A one-dimensional cluster A₂B₂ with contact forces

The real line holds two bosons A of mass 5 and two bosons B of mass 1. H = Σpᵢ²/2mᵢ + Σgᵢⱼδ(xᵢ − xⱼ) over six pairs (ħ = 1), where g(AA) = −2, g(AB) = −4 and g(BB) = −3. Is A₂B₂ stable, and where is the bottom E of its spectrum?

Decimal bounds, including those on the margin of stability, are rounded outwards (lower ones down, upper ones up). Percentages come from the printed bounds.

A pair of reduced mass μ has the cusp exp(−κ|x|), with κ = −μg: κ(AA) = 2 × 5/2 = 5, κ(AB) = 4 × 5/6 = 10/3 and κ(BB) = 3 × 1/2 = 3/2. So A₂ is bound at −½ × 5 × 2 = −5, AB is bound at −½ × 10/3 × 4 = −20/3 and B₂ is bound at −½ × 3/2 × 3 = −9/4.

Hall–Post: the internal kinetic energy is the sum of the pairs' relative ones with weights (mᵢ + mⱼ)/12, and each weight divides that pair's energy. That gives E ≥ −5/(5/6) − 4 × (20/3)/(1/2) − (9/4)/(1/6) = −437/6 ≥ −72.8334.

Barta: E is at least the least Hψ/ψ of any positive ψ. The product ψ of the six cusps cancels every δ, and decays in each gap at the rate a = Σκ of the pairs spanning it. With vᵢ = −∂ᵢ ln ψ/mᵢ, the four orderings up to reflection have
ordering | a | v | Hψ/ψ = −Σ½mv² | probability
AABB | 35/3, 40/3, 49/6 | −7/3, −1/3, 31/6, 49/6 | −245/18 − 5/18 − 961/72 − 2401/72 = −727/12 | 553/1709
ABAB | 35/3, 79/6, 49/6 | −7/3, −3/2, 1, 49/6 | −245/18 − 9/8 − 5/2 − 2401/72 = −607/12 | 560/1709
ABBA | 35/3, 79/6, 35/3 | −7/3, −3/2, 3/2, 7/3 | −245/18 − 9/8 − 9/8 − 245/18 = −1061/36 | 196/1709
BAAB | 49/6, 79/6, 49/6 | −49/6, −1, 1, 49/6 | −2401/72 − 5/2 − 5/2 − 2401/72 = −2581/36 | 400/1709
The least value, in BAAB, proves E ≥ −2581/36 ≥ −71.6945. The probabilities go as 1/Πa, halved for ABBA and BAAB with no separate mirror image, and averaging gives E ≤ −56.3391.

The v need not be a gradient. Squaring ∂ᵢ + mᵢvᵢ proves E ≥ −max Σ½mv² whenever the separation speeds of two neighbours, before and after their exchange, add up to at least −2g: 4 for AA, 8 for AB and 6 for BB. The optimum rounds to this, with v reversed and negated in mirror images.
ordering | v | Σ½mv²
AABB | −2.3, −0.3, 4.98, 7.98 | 57.6904
ABAB | −2.89, −1.15, 1.57, 7.74 | 57.65755
ABBA | −3.33, −1.5, 1.5, 3.33 | 57.6945
BAAB | −7.26, −1, 1, 7.26 | 57.7076
In AABB, for instance, AA has 2 × 2 = 4, AB has 5.28 + 2.72 = 8 with ABAB and BB has 2 × 3 = 6. Hence E ≥ −57.7076.

For an upper bound, let the rate in a gap depend freely on the two groups that it separates: a = 12.9 for A–AB₂, 7.7 for B–A₂B, 13 for A₂–B₂ and 14.1 for AB–AB.
ordering | probability, rounded to sum to 1 | v | Σ½mv² | contacts Σga
AABB | 0.3367 | −2.58, −0.02, 5.3, 7.7 | 60.33 | −25.8 − 52 − 23.1 = −100.9
ABAB | 0.3105 | −2.58, −1.2, 1.28, 7.7 | 51.10 | −51.6 − 56.4 − 30.8 = −138.8
ABBA | 0.0927 | −2.58, −1.2, 1.2, 2.58 | 34.72 | −51.6 − 42.3 − 51.6 = −145.5
BAAB | 0.2601 | −7.7, −1.28, 1.28, 7.7 | 67.48 | −30.8 − 28.2 − 30.8 = −89.8
The unrounded entries give E ≤ −56.9608, and sums of 3, 8 and 24 such functions, with identical particles told apart and then symmetrized, give −57.0229, −57.1691 and −57.2054 (1.4 s).

Against E ≤ −57.2054, relative gaps are 27% for Hall–Post, 25% for Barta and 0.84% for the unrounded v, whose bound is −57.6861 (10 ms). Uncertified, the optimum's multipliers (and the trial state) give probability 0.351 (0.341) to AABB, 0.291 (0.306) to ABAB and 0.290 (0.270) to BAAB, the trial state's three likeliest orderings, while ⟨δ⟩ is 7.58 (7.90) for AA, 5.51 (5.43) for AB and 4.03 (3.95) for BB.

The same bound on the fragments gives thresholds of at least −25.6253 for B + A₂B, at least −20.1705 for A + AB₂, −40/3 for AB + AB and −29/4 for A₂ + B₂. So A₂B₂ is stable, by at least 31.5801, or about 55% of |E|.